A conformal image of the disc, of degree 11 and with twofold symmetry

The region is the image of |z| < 1 under f = z + z³/4 + 3z⁵/20 + 3z⁷/28 + z⁹/18 + z¹¹/44. Bound the lowest eigenvalue λ of the continuum −∇² with a hard wall.

Bounds are rounded outwards (lower ones down, upper ones up). Gaps and percentages come from the printed bounds.

Here f′ = 1 + 3z²/4 + 3z⁴/4 + 3z⁶/4 + z⁸/2 + z¹⁰/4. As (1 − z²)f′ = 1 − z²/4 − z⁸/4 − z¹⁰/4 − z¹²/4 has a positive real part, f is close-to-convex and so one-to-one (Kaplan). Pulled back to the disc, with z = r exp(iθ), the problem is −∇²ψ = λ|f′|²ψ. The area is π(1 + 3/16 + 9/80 + 9/112 + 1/36 + 1/176) ≤ 1.41382π, so with j = 2.4048255…, Faber–Krahn gives λ ≥ j²/1.41382 ≥ 4.090. The trial state 1 − r² gives λ ≤ 1/(1/6 + 3/320 + 3/1120 + 1/896 + 1/3960 + 1/27456) ≤ 5.552. The torsion function solves −∇²w₁ = |f′|² term by term:

source | term of w₁ | ∫source×w₁/π
1 | (1 − r²)/4 | 0.14473
9r⁴/16 | (1 − r⁶)/64 | 0.01435
9r⁸/16 | 9(1 − r¹⁰)/1600 | 0.00592
9r¹²/16 | 9(1 − r¹⁴)/3136 | 0.00323
r¹⁶/4 | (1 − r¹⁸)/1296 | 0.00091
r²⁰/16 | (1 − r²²)/7744 | 0.00016
3r²/2 × cos 2θ | (r² − r⁴)/8 × cos 2θ | 0.01205
9r⁶/8 × cos 2θ | 3(r² − r⁸)/160 × cos 2θ | 0.00383
9r¹⁰/8 × cos 2θ | 9(r² − r¹²)/1120 × cos 2θ | 0.00212
3r¹⁴/4 × cos 2θ | (r² − r¹⁶)/336 × cos 2θ | 0.00090
r¹⁸/4 × cos 2θ | (r² − r²⁰)/1584 × cos 2θ | 0.00021
3r⁴/2 × cos 4θ | 3(r⁴ − r⁶)/40 × cos 4θ | 0.00305
9r⁸/8 × cos 4θ | 3(r⁴ − r¹⁰)/224 × cos 4θ | 0.00126
3r¹²/4 × cos 4θ | (r⁴ − r¹⁴)/240 × cos 4θ | 0.00054
3r¹⁶/8 × cos 4θ | 3(r⁴ − r¹⁸)/2464 × cos 4θ | 0.00019
3r⁶/2 × cos 6θ | 3(r⁶ − r⁸)/56 × cos 6θ | 0.00102
3r¹⁰/4 × cos 6θ | (r⁶ − r¹²)/144 × cos 6θ | 0.00032
3r¹⁴/8 × cos 6θ | 3(r⁶ − r¹⁶)/1760 × cos 6θ | 0.00011
r⁸ × cos 8θ | (r⁸ − r¹⁰)/36 × cos 8θ | 0.00019
3r¹²/8 × cos 8θ | (r⁸ − r¹⁴)/352 × cos 8θ | 0.00005
r¹⁰/2 × cos 10θ | (r¹⁰ − r¹²)/88 × cos 10θ | 0.00002

The last column adds up to m₁ ≤ 0.19516. The disc with the same torsional rigidity πm₁ has a lower level (Kohler-Jobin), so λ ≥ j²/√(8m₁) ≥ 4.6283. Iterate −∇²wₙ₊₁ = |f′|²wₙ exactly, with mₙ = ∫|f′|²wₙ/π and m₀ = area/π. Then wₙ has the energy m₂ₙ₋₁/m₂ₙ, an upper bound, and the variance m₂ₙ₋₂/m₂ₙ − (m₂ₙ₋₁/m₂ₙ)². From below, Payne–Rayner's (∫ψ)² ≥ (4π/λ)∫ψ² gives λ²ⁿ⁺¹ ≥ 4/m₂ₙ, and Temple can use λ₂ ≥ 8.18, twice Faber–Krahn's bound (Krahn–Szegő).

n | m₂ₙ₋₁ | m₂ₙ | variance | Payne–Rayner | Temple | upper | Temple's gap/upper | time so far
1 | 0.1951524 | 0.03586672 | 9.8137 | 4.8134 | 1.858 | 5.4411 | 66% | 5 ms
2 | 0.006838060 | 0.001315113 | 0.237 | 4.9730 | 5.120 | 5.200 | 1.5% | 40 ms
3 | 0.0002536031 | 4.894906×10⁻⁵ | 0.0246 | 5.0322 | 5.1727 | 5.1810 | 0.16% | 0.1 s

The best mixtures of the first two, three and four iterates put λ in [5.139, 5.186], [5.1771, 5.1784] and [5.178255, 5.178260]. Against the last upper bound, Faber–Krahn is 21% too low, and Kohler-Jobin 11%.